3-state Potts model on the ABC-stacked triangular lattice, with J₁, J₂, J₃ and J₅

The infinite ABC-stacked triangular lattice consists of the integer points (x, y, z) with x − y ≡ z mod 3, with metric R² = x² + xy + y² + 4z². Each site has one of 3 colours s, and H = Σ J δ(sᵢ, sⱼ), counting each pair once, with couplings labelled by symmetry class.

class | R² | example | pairs per site
1 | 3 | (0,0,0) to (1,1,0) | 3
2 | 5 | (0,0,0) to (1,0,1) | 3
3 | 8 | (0,0,0) to (0,2,1) | 3
5 | 11 | (0,0,0) to (2,1,1) | 6

Bound the ground-state energy per site, E₀, for (J₁, J₂, J₃, J₅) = (3, 1, 1, −1), (4, 4, 3, −4), (3, 2, −1, 1) and (3, 2, −1, −1).

With spatial averages P = ⟨δ(sᵢ, sⱼ)⟩, the energy per site is E = 3J₁P₁ + 3J₂P₂ + 3J₃P₃ + 6J₅P₅. An inequality that holds in every state of a small cluster can be averaged over all the cluster's symmetry images. That makes it a linear constraint on these moments in any configuration, periodic or not. Below, a, b, c, … are the values on a cluster's sites, in order, and brackets give the classes of their pairs. Each step adds a constraint that the last optimum violates, and minimizes E again. The steps were picked from a wider search, with the final certificate known.

For (3, 1, 1, −1), E = 9P₁ + 3P₂ + 3P₃ − 6P₅. Term by term, E ≥ −6 at the moments (P₁, P₂, P₃, P₅) = (0, 0, 0, 1).
On the triangle a (0,0,0), b (−1,2,0), c (2,1,1) [ab in class 1; ac, bc in 5], weights 1, 1, −1 give ⟨Σ N²⟩ = 3 + 2P₁ − 4P₅ ≥ 1, or L₁ = 1 + P₁ − 2P₅ ≥ 0. Here N is the total weight of the sites of one colour, and 3 integers with a given sum have the least Σ N² when as equal as possible. It was −1 at the last optimum; now linear programming gives E ≥ −3 at (0, 0, 0, 1/2).
On the rectangle a (0,0,0), b (1,1,0), c (−1,1,1), d (0,2,1) [ab, cd in 1; ac, bd in 2; ad, bc in 3], unit weights give ⟨Σ N²⟩ = 4 + 4P₁ + 4P₂ + 4P₃ ≥ 4+1+1, or L₂ = −1 + 2P₁ + 2P₂ + 2P₃ ≥ 0. It was −1; now E ≥ −3/2 at (0, 0, 1/2, 1/2).
On the tetrahedron a (0,0,0), b (1,1,0), c (−1,2,0), d (1,0,1) [ab, ac, bc in 1; ad, bd in 2; cd in 3], unit weights give ⟨Σ N²⟩ = 4 + 6P₁ + 4P₂ + 2P₃ ≥ 4+1+1, or L₃ = −1 + 3P₁ + 2P₂ + P₃ ≥ 0. It was −1/2, but (0, 1/2, 0, 1/2) still reaches −3/2.
On the tetrahedron a (0,0,0), b (1,1,0), c (−1,2,0), d (0,−1,1) [ab, ac, bc in 1; ad in 2; bd, cd in 5], weights 1, 1, 1, −1 give ⟨Σ N²⟩ = 4 + 6P₁ − 2P₂ − 4P₅ ≥ 1+1, or L₄ = 1 + 3P₁ − P₂ − 2P₅ ≥ 0. It was −1/2; now E ≥ −9/8 at (1/8, 1/4, 1/8, 9/16).
On a (0,0,0), b (1,1,0), c (−1,2,0), d (1,0,1), e (0,2,1) [ab, ac, bc, de in 1; ad, bd, be, ce in 2; ae, cd in 3], unit weights give ⟨Σ N²⟩ = 5 + 8P₁ + 8P₂ + 4P₃ ≥ 4+4+1, or L₅ = −1 + 2P₁ + 2P₂ + P₃ ≥ 0. It was −1/8; now E ≥ −1 at (1/6, 1/3, 0, 7/12).
The certificate is E + 1 = 2L₁ + L₄ + 2L₅ + P₃, in which no term is negative. From above, a search of periodic cells suggests colour 1 at (0,0,0), (−2,1,0), (1,0,1), (2,1,1); colour 2 at (0,1,−1), (1,1,0), (0,2,1), (0,0,3); otherwise colour 3, with periods (3,−2,−1), (1,2,−1), (5,0,2) (12-site cell). Per cell 6 of 36, 12 of 36, 0 of 36 and 42 of 72 pairs are alike, which matches the optimum, so E₀ = −1.
Relative to the ordering energy (a uniformly random configuration’s energy minus this one’s), 3 + 1 = 4, the gap went 125%, 50%, 13%, 13%, 3.1%, 0, and dropping one constraint reopens it to 31% (L₁), 13% (L₄) or 3.1% (L₅). For general couplings the multipliers are J₂ − J₁ − 4J₅ on L₁, J₁ − J₂ + J₅ on L₄, (J₁ + 2J₂ + J₅)/2 on L₅ and (6J₃ − J₁ − 2J₂ − J₅)/2 on P₃. Varying J₂ alone, the proof holds for −1 ≤ J₂ ≤ 2. Below −1 the structure is beaten by colour 1 where x + z ≡ 0 mod 2; otherwise colour 2 (2-site cell), with moments (1/3, 2/3, 0, 2/3). Above 2 it is beaten by colour 1 where 4x + 2y − z ≡ 0 mod 9; colour 2 for 6; otherwise colour 3 (3-site cell), with moments (1/3, 0, 1/3, 2/3).

For (4, 4, 3, −4), E = 12P₁ + 12P₂ + 9P₃ − 24P₅. With L₁ to L₅, E ≥ −12 at (1/2, 0, 0, 3/4).
On the tetrahedron a (0,0,0), b (−2,1,0), c (1,0,1), d (0,2,1) [ab, cd in 1; ac in 2; ad in 3; bc, bd in 5], weights 1, −1, 1, 1 give ⟨Σ N²⟩ = 4 + 2P₂ + 2P₃ − 4P₅ ≥ 1+1, or L₆ = 1 + P₂ + P₃ − 2P₅ ≥ 0. It was −1/2; now E ≥ −9 at (1/4, 1/4, 0, 5/8).
The certificate is E + 9 = 6L₁ + 3L₅ + 6L₆. Take colour 1 where 4x + 2y − z ≡ 0 mod 9; colour 2 for 6; otherwise colour 3 (3-site cell). Per cell 3 of 9, 0 of 9, 3 of 9 and 12 of 18 pairs are alike, and the moments are (1/3, 0, 1/3, 2/3), so E₀ = −9.
Relative to the ordering energy, 3 + 9 = 12, the gap went 25%, 0, and dropping one constraint reopens it to 20% (L₁), 6.3% (L₅) or 25% (L₆). The simpler choice of colour 1 where x + z ≡ 0 mod 2; otherwise colour 2 (2-site cell) has moments (1/3, 2/3, 0, 2/3), so the certificate's nonzero terms are L₅ = 1 and L₆ = 1/3, and it lies 3·1 + 6·(1/3) = 5 above the lower bound.

For (3, 2, −1, 1), E = 9P₁ + 6P₂ − 3P₃ + 6P₅. With L₁ to L₆, E ≥ −3 at (0, 0, 1, 0).
On the sites of L₄, unit weights give ⟨Σ N²⟩ = 4 + 6P₁ + 2P₂ + 4P₅ ≥ 4+1+1, or L₇ = −1 + 3P₁ + P₂ + 2P₅ ≥ 0. It was −1; now E ≥ 0 at (0, 0, 1, 1/2).
On the parallelogram a (0,0,0), b (1,1,0), c (0,−1,1), d (1,0,1) [ab, cd in 1; ac, ad, bd in 2; bc in 5], unit weights give ⟨Σ N²⟩ = 4 + 4P₁ + 6P₂ + 2P₅ ≥ 4+1+1, or L₈ = −1 + 2P₁ + 3P₂ + P₅ ≥ 0. It was −1/2; now E ≥ 3/7 at (2/7, 1/7, 1, 0).
On (0,0,0), (1,1,0), (0,2,1) [ab in 1; bc in 2; ac in 3], weights −1, 1, 1 give ⟨Σ N²⟩ = 3 − 2P₁ + 2P₂ − 2P₃ ≥ 1, or L₉ = 1 − P₁ + P₂ − P₃ ≥ 0. It was −1/7; now E ≥ 1/2 at (1/6, 1/6, 1, 1/6).
The certificate is E − 1/2 = (5/2)L₇ + L₈ + (1/2)L₉ + (5/2)(1 − P₃). Take colour 1 at (0,0,0); colour 2 at (0,1,2); otherwise colour 3, with periods (2,0,−1), (2,−2,1), (0,2,1) (4-site cell). Per cell 2 of 12, 2 of 12, 12 of 12 and 4 of 24 pairs are alike, which matches the optimum, so E₀ = 1/2.
Relative to the ordering energy, 6 − 1/2 = 11/2, the gap went 64%, 9.1%, 1.3%, 0, and dropping one constraint reopens it to 27% (L₇), 9.1% (L₈) or 1.3% (L₉). As P₂ = 1/6 − (1/6)L₇ + (1/3)L₈ + (1/6)L₉ − (1/6)(1 − P₃), any configuration within ε of E₀ has 1/6 − (1/15)ε ≤ P₂ ≤ 1/6 + (1/3)ε.

For (3, 2, −1, −1), E = 9P₁ + 6P₂ − 3P₃ − 6P₅. With L₁ to L₉, E ≥ −84/17 at (1/17, 2/17, 1, 9/17).
On (0,0,0), (2,1,1), (0,2,1) [bc in 1; ac in 3; ab in 5], weights −1, 1, 1 give ⟨Σ N²⟩ = 3 + 2P₁ − 2P₃ − 2P₅ ≥ 1, or L₁₀ = 1 + P₁ − P₃ − P₅ ≥ 0. It was −8/17; now E ≥ −18/5 at (1/5, 0, 3/5, 3/5).
On the tetrahedron a (2,−1,0), b (0,0,0), c (1,1,0), d (1,0,1) [ab, ac, bc in 1; ad, bd, cd in 2], unit weights give ⟨Σ N²⟩ = 4 + 6P₁ + 6P₂ ≥ 4+1+1, or L₁₁ = −1 + 3P₁ + 3P₂ ≥ 0. It was −2/5; now E ≥ −3 at (1/3, 0, 2/3, 2/3).
On the tetrahedron a (0,0,0), b (1,1,0), c (2,1,1), d (0,2,1) [ab, cd in 1; bc, bd in 2; ad in 3; ac in 5], weights −1, 1, 1, 1 give ⟨Σ N²⟩ = 4 + 4P₂ − 2P₃ − 2P₅ ≥ 1+1, or L₁₂ = 1 + 2P₂ − P₃ − P₅ ≥ 0. It was −1/3; now E ≥ −17/6 at (2/9, 1/9, 11/18, 11/18).
On a (2,−1,0), b (0,0,0), c (1,1,0), d (2,1,1), e (0,2,1) [ab, ac, bc, de in 1; cd, ce in 2; ad, be in 3; ae, bd in 5], weights −1, −1, 1, 1, 1 give ⟨Σ N²⟩ = 5 + 4P₂ − 4P₃ − 4P₅ ≥ 1, or L₁₃ = 1 + P₂ − P₃ − P₅ ≥ 0. It was −1/9; now E ≥ −11/4 at (1/6, 1/6, 7/12, 7/12).
On the tetrahedron a (0,0,0), b (0,3,0), c (1,0,1), d (−1,1,1) [cd in 1; ac, ad in 2; ab in a further class 4, with R² = 9; bc, bd in 5], weights 1, −1, 1, 1 give ⟨Σ N²⟩ = 4 + 2P₁ + 4P₂ − 4P₅ − 2P₄ ≥ 1+1, or 1 + P₁ + 2P₂ − 2P₅ − P₄ ≥ 0. On a (0,0,0), b (−1,2,0), c (0,3,0), d (1,0,1), e (2,1,1) [ab, bc, de in 1; ad in 2; bd, ce in 3; ac in 4; ae, be, cd in 5], weights 1, 1, 1, −1, −1 give ⟨Σ N²⟩ = 5 + 6P₁ − 2P₂ − 4P₃ − 6P₅ + 2P₄ ≥ 1, or 2 + 3P₁ − P₂ − 2P₃ − 3P₅ + P₄ ≥ 0. Adding these two cancels P₄ and leaves L₁₄ = 3 + 4P₁ + P₂ − 2P₃ − 5P₅ ≥ 0. It was −1/4; now E ≥ −5/2 at (1/6, 1/6, 2/3, 1/2).
The certificate is E + 5/2 = (1/2)L₁₀ + (3/2)L₁₁ + (1/2)L₁₃ + L₁₄. Take colour 1 where y + 2z ≡ 0 mod 4; colour 2 for 3; otherwise colour 3 (4-site cell). Per cell 2 of 12, 2 of 12, 8 of 12 and 12 of 24 pairs are alike, which matches the optimum, so E₀ = −5/2.
Relative to the ordering energy, 2 + 5/2 = 9/2, the gap went 54%, 24%, 11%, 7.4%, 5.6%, 0, and dropping one constraint reopens it to 2.8% (L₁₀), 11% (L₁₁), 1.2% (L₁₃) or 5.6% (L₁₄). For general couplings the multipliers are (3J₁ − 3J₂ − 8J₃ + 10J₅)/2 on L₁₀, (J₁ + J₂ + 2J₅)/2 on L₁₁, (3J₂ − 3J₁ − 2J₃ − 2J₅)/2 on L₁₃ and J₃ − 2J₅ on L₁₄. Varying J₃ alone, the proof holds for −2 ≤ J₃ ≤ −7/8. Below −2 the structure is beaten by colour 1 at (0,0,0); colour 2 at (0,1,2); otherwise colour 3, with periods (2,0,−1), (2,−2,1), (0,2,1) (4-site cell), with moments (1/6, 1/6, 1, 1/6).

The searches whose results were kept took 0.1 s, with candidate clusters and inequalities already listed.